Two-dimensional Be²⁺ in a cavity of radius 0.6, antisymmetric: a lower bound from the local energy, built term by term

Electrons 1 and 2 move in the xy plane around a fixed nucleus of charge 4. Their distances from it are a and b, and from each other u, and ∇ acts on the coordinates of both. A hard wall confines them to a ≤ 0.6 and b ≤ 0.6. E is the lowest level with orbital angular momentum 0 whose spatial wave function is antisymmetric in 1 and 2 and even under y → −y. In atomic units
  H = −∇²/2 + V, with V = −4/a − 4/b + 1/u.
A large variational calculation gives E ≈ −15.3292 (computed). The task is to prove a lower bound without a basis set.

Use Hylleraas's coordinates s = a + b, t = a − b and u. Let p = ab, and let c = (a² + b² − u²)/(2ab) be the cosine of the angle at the nucleus. So V = 1/u − 4s/p, and the configurations are |t| ≤ u ≤ s, with a ≤ 0.6 and b ≤ 0.6. The lowest state is unique and has no nodes beyond those that its symmetry forces, so it is χ times a function of s, t and u that is even in t, where χ = st. As ∇²χ = 0, ∇²(χf) = χΔf, where Δf = ∇²f + 2∇χ·∇f/χ. Then
  |∇s|² = 2, |∇t|² = 2, |∇u|² = 2, ∇s·∇t = 0, ∇s·∇u = s(1 − c)/u, ∇t·∇u = t(1 + c)/u, Δs = 4/s + s/p, Δt = 4/t − t/p, Δu = 6/u.

The local energy of φ = χ exp(−S) is
  W = Hφ/φ = V + ΔS/2 − |∇S|²/2.
For any state ψ of this form, integration by parts gives ⟨ψ|H − W|ψ⟩ = ∫|∇ψ − ψ∇φ/φ|²/2 ≥ 0, so E ≥ inf W (Barta's inequality). Here S must be finite inside the region. It may have cusps, but no kink across a surface, which would add a delta function to W. W is concave in the coefficients of S, so optimizing them is a convex problem with one constraint for each configuration, and only a few constraints are active. Adding a multiple of f to S changes W at the rate Δf/2 − ∇S·∇f. It can raise the best bound by at most its coefficient times the sum of these rates, weighted by the active constraints' Lagrange multipliers. Limits are for ε → 0⁺. Where W diverges, the constraint is that its leading coefficient is not negative, and the rates are those of that coefficient. The rates use the printed coefficients. Multipliers and optimized values are only computed. The multipliers add up to 1, apart from those where W diverges, and negligible ones are left out. “Proved” means that W ≥ the bound, with its denominators cleared, was verified rigorously for all configurations by Bernstein subdivision. Proved bounds are rounded down, and the gaps and their percentages come from the bounds and E as printed.

Start with S = αs + βu + γ(ln(0.36 − a²) + ln(0.36 − b²)), for which
  ∂S/∂s = α − γa/(0.36 − a²) − γb/(0.36 − b²),
  ∂S/∂t = −γa/(0.36 − a²) + γb/(0.36 − b²),
  ∂S/∂u = β,
  ΔS = 4α/s + 6β/u + αs/p − 4γ/(0.36 − a²) − 4γa/(s(0.36 − a²)) − 4γa/(t(0.36 − a²)) − 4γa²/(0.36 − a²)² − 4γ/(0.36 − b²) − 4γb/(s(0.36 − b²)) + 4γb/(t(0.36 − b²)) − 4γb²/(0.36 − b²)².
With γ = −0.3, β = −0.2 and α = 8, E ≥ −41 is proved, which leaves a gap of 26 to the computed E.
At the optimum, the active constraints are:
  (1) s = 0.83, t = 0, u = 0.37 (53° apart as seen from the nucleus): multiplier 1
  (2) s = 0.5 + ε, t = 0.5, u = 0.5 (electron 2 at the nucleus, in line on the same side of the nucleus): εW → α − 8, multiplier 14

Each new term comes from a scan of simple ones, with constants sized from the variational wave function. Every candidate in turn is added, with all the coefficients roughly optimized, and one is picked by how much of the gap it closes, with a penalty for a long Δf. The other candidates shown are sampled afterwards, favouring those that gain, but leaving out any that beat it or nearly tie. Pairs of the candidates shown are tried too, though some may be skipped. A pair is kept only if it looks clearly better than those tried that include the term picked and have no tiny coefficient. The search also tries dropping a term that it added earlier, or changing any constant in it. These tries are reported only when they are adopted.

Round 1. About 110 candidates are tried for a term δf, including these:
  f = s²u, Δf = 2s²(5 − 2c)/u + 12u + 2s²u/p.
  f = u³/(0.2 + s)², Δf = 30u/(0.2 + s)² − 12su(1 − c)/(0.2 + s)³ − 8u³/(s(0.2 + s)³) − 2su³/(p(0.2 + s)³) + 12u³/(0.2 + s)⁴.
  f = ln(0.3 + s² + t²), Δf = 480(2 + 5s² + 5t²)/(3 + 10s² + 10t²)².
  f = t²u/s², Δf = 2t²(3 + 4c)/(s²u) + 12u/s² + 4t²u/s⁴ − 4t²u/(s²p).
With all the coefficients optimized again:
  f | rates at (1), (2) | weighted sum | best δ | bound
  s²u | −6.0, 0.5 | 1 | no gain (meaning under about 1% of what is left to gain)
  u³/(0.2 + s)² | 3.0, −0.73 | −7.2 | no gain
  ln(0.3 + s² + t²) | −18, 0 | −18 | −1.4 | −19.4
  t²u/s² | 3.2, −4 | −53 | −0.90 | −29.0
Keep ln(0.3 + s² + t²), so that S = αs + βu + γ(ln(0.36 − a²) + ln(0.36 − b²)) + δ ln(0.3 + s² + t²).
With δ = −1.37, γ = −1, β = −0.2 and α = 8, E ≥ −19.5 is proved, which leaves a gap of 4.2.
At the optimum, the active constraints are:
  (1) s = 0.486, t = 0, u = 0.325 (84° apart as seen from the nucleus): multiplier 0.9
  (2) s = 0.64, t = 0, u = 0.35 (66° apart as seen from the nucleus): multiplier 0.1
  (3) s = 0.5 + ε, t = 0.5, u = 0.5 (electron 2 at the nucleus, in line on the same side of the nucleus): εW → α − 8, multiplier 6.2
  (4) s = 0.6, t = 0.6 − ε, u = 0.6 (electron 2 at the nucleus, electron 1 at the wall, in line on opposite sides of the nucleus): ε²W → −2γ² − 2γ, multiplier 4.3

Round 2. About 110 candidates are tried for a term ηf, including these:
  f = u(s² + t²), Δf = 2(3s² + 3t² + 20u²)/u.
  f = t²/(0.2 + s)³, Δf = 12/(0.2 + s)³ − 2t²/(p(0.2 + s)³) − 12t²/(s(0.2 + s)⁴) − 3st²/(p(0.2 + s)⁴) + 24t²/(0.2 + s)⁵.
  f = ln(0.03 + a²) + ln(0.03 + b²), Δf = 4/(0.03 + a²) + 4a/(s(0.03 + a²)) + 4a/(t(0.03 + a²)) − 4a²/(0.03 + a²)² + 4/(0.03 + b²) + 4b/(s(0.03 + b²)) − 4b/(t(0.03 + b²)) − 4b²/(0.03 + b²)².
  f = st²/(s² + t²), Δf = 4(3s² − t²)(s² + st − t²)(s² − st − t²)/(s(s² + t²)²(s² − t²)).
With all the coefficients optimized again:
  f | rates at (1), (2), (3), (4) | weighted sum | best η | bound
  u(s² + t²) | 2.1, 0.0029, 0, 0 | 1.9 | 0.17 | −19.2
  t²/(0.2 + s)³ | 19, 10, −6.0, 0 | −19 | no gain
  ln(0.03 + a²) + ln(0.03 + b²) | −46, −63, 0, 0 | −48 | −0.060 | −17.2
  st²/(s² + t²) | 12, 9.4, −0.5, 0 | 8.6 | 0.39 | −16.9
Keep st²/(s² + t²), so that S = αs + βu + γ(ln(0.36 − a²) + ln(0.36 − b²)) + δ ln(0.3 + s² + t²) + ηst²/(s² + t²).
With η = 0.4, δ = −1.53, γ = −1, β = −0.07 and α = 8.2, E ≥ −16.98 is proved, which leaves a gap of 1.7.
At the optimum, the active constraints are:
  (1) s = 0.457, t = 0.237, u = 0.457 (in line on opposite sides of the nucleus): multiplier 0.52
  (2) s = 0.451, t = 0.323, u = 0.323 (in line on the same side of the nucleus): multiplier 0.48
  (3) s = 0.6, t = 0.6 − ε, u = 0.6 (electron 2 at the nucleus, electron 1 at the wall, in line on opposite sides of the nucleus): ε²W → −2γ² − 2γ, multiplier 4.5
  (4) s = 0.5 + ε, t = 0.5, u = 0.5 (electron 2 at the nucleus, in line on the same side of the nucleus): εW → α − η/2 − 8, multiplier 3.4

Round 3. About 110 candidates are tried for a term ζf, including these:
  f = t²/(0.3 + u)², Δf = 12/(0.3 + u)² − 2t²/(p(0.3 + u)²) − 4t²(5 + 2c)/(u(0.3 + u)³) + 12t²/(0.3 + u)⁴.
  f = t²/(0.1 + u)², Δf = 12/(0.1 + u)² − 2t²/(p(0.1 + u)²) − 4t²(5 + 2c)/(u(0.1 + u)³) + 12t²/(0.1 + u)⁴.
  f = a⁴ + b⁴, Δf = 16(s² + t²).
  f = su², Δf = 4s(5 − c) + 4u²/s + su²/p.
  f = ln(0.1 + s² + t²), Δf = 160(2 + 15s² + 15t²)/(1 + 10s² + 10t²)².
With all the coefficients optimized again:
  f | rates at (1), (2), (3), (4) | weighted sum | best ζ | bound
  t²/(0.3 + u)² | 11, −10, 0, −1.6 | −4.5 | no gain
  t²/(0.1 + u)² | 23, −31, 0, −2.8 | −12 | no gain
  a⁴ + b⁴ | 0.83, 0.57, 0, 0 | 0.71 | 0.42 | −16.72
  su² | −1.6, 3.2, 0, 0.25 | 1.6 | 0.045 | −16.93
  ln(0.1 + s² + t²) | −1.3, −3.8, 0, 0 | −2.5 | −0.34 | −16.32
Keep ln(0.1 + s² + t²), so that S = αs + βu + γ(ln(0.36 − a²) + ln(0.36 − b²)) + δ ln(0.3 + s² + t²) + ηst²/(s² + t²) + ζ ln(0.1 + s² + t²).
With ζ = −0.35, η = 0.4, δ = −1.05, γ = −0.997, β = −0.08 and α = 8.2, E ≥ −16.35 is proved, which leaves a gap of 1.0.
At the optimum, the active constraints are:
  (1) s = 0.675, t = 0.287, u = 0.508 (87° apart as seen from the nucleus): multiplier 0.36
  (2) s = 0.359, t = 0.265, u = 0.265 (in line on the same side of the nucleus): multiplier 0.34
  (3) s = 0.345, t = 0.189, u = 0.345 (in line on opposite sides of the nucleus): multiplier 0.3
  (4) s = 0.5 + ε, t = 0.5, u = 0.5 (electron 2 at the nucleus, in line on the same side of the nucleus): εW → α − η/2 − 8, multiplier 3.4
  (5) s = 0.6, t = 0.6 − ε, u = 0.6 (electron 2 at the nucleus, electron 1 at the wall, in line on opposite sides of the nucleus): ε²W → −2γ² − 2γ, multiplier 1.4

Round 4. About 80 candidates are tried for a term κf, including these:
  f = a⁴ + b⁴.
  f = ln(0.2 + u²), Δf = 16/(0.2 + u²) − 8u²/(0.2 + u²)².
  f = t⁴, Δf = 40t² − 4t⁴/p.
  f = ln(0.1 + a) + ln(0.1 + b), Δf = 1/(a(0.1 + a)) + 2/(s(0.1 + a)) + 2/(t(0.1 + a)) − 1/(0.1 + a)² + 1/(b(0.1 + b)) + 2/(s(0.1 + b)) − 2/(t(0.1 + b)) − 1/(0.1 + b)².
  f = t²/u, Δf = −2t²(3 + 2c)/u³ + 12/u − 2t²/(up).
  f = (s² + t²)², Δf = 80(s² + t²).
  f = ln(0.03 + s − u), Δf = 4/(s(0.03 + s − u)) − 6/(u(0.03 + s − u)) + s/(p(0.03 + s − u)) − 4/(0.03 + s − u)² + 2s(1 − c)/(u(0.03 + s − u)²).
With all the coefficients optimized again:
  f | rates at (1), (2), (3), (4), (5) | weighted sum | best κ | bound
  a⁴ + b⁴ | −1.40, 0.787, 0.749, 0, 0 | −0.012 | no gain
  ln(0.2 + u²) | −18.1, 27.8, −8.46, 0, 0 | 0.40 | 0.091 | −16.30
  t⁴ | 1.1, 0.81, 0.62, −0.5, 0 | −0.84 | no gain
  ln(0.1 + a) + ln(0.1 + b) | −42, −8.6, −26, 10, 0 | 8.2 | 0.017 | −16.22
  t²/u | 7.3, −13, 16, −2, 0 | −3.8 | −0.0095 | −16.30
  (s² + t²)² | −10, 4.1, 3.4, 0, 0 | −1.2 | −0.039 | −16.30
  ln(0.03 + s − u) | −47, −200, 180, 33, 0 | 81 | no gain
Keep ln(0.1 + a) + ln(0.1 + b), so that S = αs + βu + γ(ln(0.36 − a²) + ln(0.36 − b²)) + δ ln(0.3 + s² + t²) + ηst²/(s² + t²) + ζ ln(0.1 + s² + t²) + κ(ln(0.1 + a) + ln(0.1 + b)).
With κ = 0.017, ζ = −0.4, η = 0.33, δ = −0.896, γ = −1, β = −0.08 and α = 7.997, E ≥ −16.25 is proved, which leaves a gap of 0.92.
At the optimum, the active constraints are:
  (1) s = 0.537, t = 0.401, u = 0.401 (in line on the same side of the nucleus): multiplier 0.49
  (2) s = 0.343, t = 0.164, u = 0.343 (in line on opposite sides of the nucleus): multiplier 0.48
  (3) s = 0.466, t = 0.459, u = 0.459 (in line on the same side of the nucleus): multiplier 0.03
  (4) s = 0.6, t = 0.6 − ε, u = 0.6 (electron 2 at the nucleus, electron 1 at the wall, in line on opposite sides of the nucleus): ε²W → −2γ² − 2γ, multiplier 1.7

Round 5. Try other constants in the term ln(0.1 + s² + t²), written as ln(k + s² + t²):
  k = 0.02: −16.07
  k = 0.05: −16.15
Keep k = 0.02, so that S = αs + βu + γ(ln(0.36 − a²) + ln(0.36 − b²)) + δ ln(0.3 + s² + t²) + ηst²/(s² + t²) + ζ ln(0.02 + s² + t²) + κ(ln(0.1 + a) + ln(0.1 + b)).
With κ = 0.015, ζ = −0.2, η = 0.35, δ = −1.148, γ = −1, β = −0.07 and α = 8.025, E ≥ −16.09 is proved, which leaves a gap of 0.76.
The search went further, but those steps are left out, as each gained little or was not proved.

In all, S = 8.025s − 0.07u − (ln(0.36 − a²) + ln(0.36 − b²)) − 1.148 ln(0.3 + s² + t²) + 0.35st²/(s² + t²) − 0.2 ln(0.02 + s² + t²) + 0.015(ln(0.1 + a) + ln(0.1 + b))
gives E ≥ −16.09. The gap is 3.0% of the first one. Optimized, all the terms give −16.07, and leaving out one that was added earlier would give:
  without ln(0.3 + s² + t²): −21.1
  without st²/(s² + t²): −17.10
  without ln(0.02 + s² + t²): −16.94